Consistent marginals for a spin-½ chain of period two with ZIZ, ZZZ and XX terms

Each cell n ∈ ℤ has two spins ½, with Pauli matrices (Xₙ, Yₙ, Zₙ) and (X′ₙ, Y′ₙ, Z′ₙ), and

H = Σₙ [−Z′ₙZ′ₙ₊₁ − 2 ZₙZ′ₙZₙ₊₁ + 0.5 XₙX′ₙ].

Bound the ground-state energy per cell, e, by requiring a cluster's density matrix to look translation invariant.

Gaps and percentages come from the printed, rounded numbers.

On the consecutive sites 1, 1′, 2, 2′, 3, 3′ (written 1…3′), sharing each term equally among its copies gives

K = −(1/2) (Z′₁Z′₂ + Z′₂Z′₃) − Z₁Z′₁Z₂ − Z₂Z′₂Z₃ + (1/6) (X₁X′₁ + X₂X′₂ + X₃X′₃),

whose translates add up to H. The sectors of K begin at −3.043373 for even parity of the number of steps down from all spins up and −3.043373 for odd. So e ≥ −3.04338 (bounds are verified and rounded outwards). Averaged over translations, the true state has the same reduced density matrix (marginal) on sites 1…2′ and on 2…3′, and minimizing ⟨K⟩ under that condition raises the bound to −3.031209. To see what matters, each row below requires one more operator to have the same mean on all its copies in the cluster. Each was picked for its gain and simplicity, from up to 13 tried at that step.

operator | copies' means in the previous optimal density matrix | e ≥ | part of the full gain so far
XₙX′ₙ | −0.32, −0.09, −0.11 | −3.03123 | 99.8%

The multipliers of these conditions add terms that cancel between translates. Rounded, they give the certificate

K′ = −0.5 Z′₁Z′₂ − 0.5 Z′₂Z′₃ − Z₁Z′₁Z₂ − Z₂Z′₂Z₃ + 0.0625 X₁X′₁ + 0.25 X₂X′₂ + 0.1875 X₃X′₃.

The sectors of K′ begin at −3.031221 for even parity and −3.031221 for odd. So e ≥ −3.03123. The full −3.031209 uses all the conditions, in a separate certificate.

Matrix-product states of bond dimension χ give e ≤ −3.031208 (χ = 2 to 32). The best product state found has −3.000000, so the correlation energy is about 0.031208. The table's three lower bounds impose no condition, equal means for the terms of H, and equal marginals. The gap from the third to −3.031208 is given relative to the correlation energy.

best cluster tried of each length | states | no condition | terms of H | marginals | gap | time
1…2′ | 16 | −3.042 | −3.031249 | −3.031249 | 0.13% | 0.03 s
1…3 | 32 | −3.048 | −3.031249 | −3.031213 | 0.016% | 0.04 s
1…3′ | 64 | −3.04338 | −3.031213 | −3.031209 | 0.0032% | 0.05 s

Hence −3.031209 ≤ e ≤ −3.031208. The lower bound comes from the marginals on sites 1…3′, by a separate certificate that is not printed.

uncertified mean | optimum on 6 spins | trial state
Z′ₙZ′ₙ₊₁ | 0.984 | 0.984
ZₙZ′ₙZₙ₊₁ | 0.992 | 0.992
XₙX′ₙ | −0.125 | −0.125

With coefficient g on O = XₙX′ₙ, equal marginals within sites 1…3′ and freshly optimized trial states with χ ≤ 16 give:

g | e ≥ | e ≤ | product state | gap | ⟨O⟩ at the optimum | in the trial state
0.25 | −3.007810 | −3.007809 | −3.000000 | 0.013% | −0.062 | −0.062
0.5 | −3.031209 | −3.031208 | −3.000000 | 0.0032% | −0.125 | −0.125
0.75 | −3.070103 | −3.070101 | −3.000000 | 0.0029% | −0.186 | −0.186
1 | −3.124329 | −3.124321 | −3.000000 | 0.0064% | −0.247 | −0.247
1.5 | −3.277714 | −3.277655 | −3.000000 | 0.021% | −0.365 | −0.365